Three-photon Rabi model with a Kerr term: lowest level of a sector

A doublet (σz = ±1, σ₊ = σ₋† = |↑⟩⟨↓|) couples to an untruncated oscillator a. In units of a's quantum,
H = a†a + 2.5σz + 0.1a†²a² + 0.1(a³ + a†³)(σ₊ + σ₋).
Enclose the lowest energy E among the states that H connects to |0,↑⟩ (no quanta).

Bounds are rounded outwards (lower ones down, upper ones up). Gaps, misses and percentage errors come from the printed numbers.

a³σ₋ annihilates |0,↑⟩, and a†³σ₋ and a†³σ₊ alternately generate |0,↑⟩, |3,↓⟩, |6,↑⟩, |9,↓⟩, |12,↑⟩, …. In this chain d(n) = ⟨n|H|n⟩ and β(n) = ⟨n−1|H|n⟩², counting sites from 0.
|6j,↑⟩: d(2j) = 6j + 2.5 + 0.1(6j)(6j−1) = 3.6j² + 5.4j + 2.5, β(2j) = 0.01(6j)(6j−1)(6j−2).
|6j+3,↓⟩: d(2j+1) = (6j+3) − 2.5 + 0.1(6j+3)(6j+2) = 3.6j² + 9j + 1.1, β(2j+1) = 0.01(6j+3)(6j+2)(6j+1).
Thus d = 2.5, 1.1, 11.5, 13.7, 27.7, 33.5, 51.1, 60.5, … and β = 0, 0.06, 1.2, 5.04, 13.2, 27.3, 48.96, 79.8, ….

For any weight q > 0, a link can lower the energy by at most qψ(n)² + (β/q)ψ(n−1)², by a completed square. So H ≥ diag R, with R(n) = d(n) − q(n) − β(n+1)/q(n+1) and q(0) = 0. The weights q(2j) = 0.1(6j)(6j−1) and q(2j+1) = 0.01(6j+3)(6j+2) give
R(2j) = 3.6j² + 5.4j + 2.5 − 0.1(6j)(6j−1) − (6j+1) = 1.5,
R(2j+1) = 3.6j² + 9j + 1.1 − 0.01(6j+3)(6j+2) − 0.1(6j+4) = 3.24j² + 8.1j + 0.64.
So R = 1.5, 0.64, 1.5, 11.98, 1.5, … and E ≥ R(1) = 0.64.

Now keep sites 0 to 4 exact. For the tail, q(2j) = 0.1(6j)(6j−1) and q(2j+1) = 0.1(6j+3)(6j+2) give
R(2j) = 3.6j² + 5.4j + 2.5 − 0.1(6j)(6j−1) − 0.1(6j+1) = 5.4j + 2.4,
R(2j+1) = 3.6j² + 9j + 1.1 − 0.1(6j+3)(6j+2) − 0.1(6j+4) = 5.4j + 0.1.
Beyond site 4, R(n) ≥ R(5) = 10.9 ≥ x = 0.9431, so there the pivots of H − x, eliminated inwards by p(n) = d(n) − x − β(n+1)/p(n+1), are at least q(n). From q(5) = 21, rounding down:
p(4): 26.7569 − 27.3/21 → 25.4569
p(3): 12.7569 − 13.2/25.4569 → 12.2383
p(2): 10.5569 − 5.04/12.2383 → 10.145
p(1): 0.1569 − 1.2/10.145 → 0.0386
p(0): 1.5569 − 0.06/0.0386 → 0.0024
All are positive, so E ≥ 0.9431. The state ψ = (79, −500, 54, −10, 1) has Σψ² = 259258 and Σdψ² = 15602.5 + 275000 + 33534 + 1370 + 27.7 = 325534.2, and the links subtract 2(39500√0.06 + 27000√1.2 + 540√5.04 + 10√13.2) ≥ 81002, so ⟨H⟩ ≤ (325534.2 − 81002)/259258 ≤ 0.9433.

The coupling lowers the level by S = d(1) − E ≈ 0.157. Each row is a separate certificate, whose pivots keep more digits than the worked ones.
last site kept | lower (pivots) | upper (chain cut there) | gap/S | time
1 | 0.66 | 1.06 | 2.5 | 6 ms
2 | 0.9398 | 0.9477 | 0.050 | 5 ms
3 | 0.94298 | 0.94337 | 0.0025 | 4 ms
4 | 0.9431751 | 0.9431847 | 6.1e-5 | 4 ms
5 | 0.94317835 | 0.94317868 | 2.1e-6 | 6 ms
6 | 0.9431784731 | 0.9431784810 | 5.0e-8 | 5 ms

The bound 0.64 misses by 193% of S, of which 11% is ⟨R⟩ − R(1) and 89% the dropped squares. Uncertified, ⟨a†a⟩ ≈ 2.96 and ⟨σz⟩ ≈ −0.930.

Second-order perturbation theory about site 1 gives 1.1 − 0.06/1.4 − 1.2/10.4 ≈ 0.94176, which is too low by 0.90% of S. Without the even links (rotating-wave approximation) the lowest level is in the pair |0,↑⟩, |3,↓⟩, at 1.8 − √(0.7² + 0.06) ≈ 1.0584, which is too high by 73% of S.

With the couplings scaled by λ, new round weights, and the miss and S taken from each row's upper bound:
λ | bound from the least R | E | its miss/S
0.25 | 1.07125 | [1.09011, 1.09012] | 191%
0.5 | 0.9850 | [1.0605, 1.0606] | 192%
1.5 | 0.050 | [0.747, 0.748] | 198%
2 | −0.740 | [0.460, 0.461] | 188%
3 | −3.04 | [−0.79, −0.78] | 120%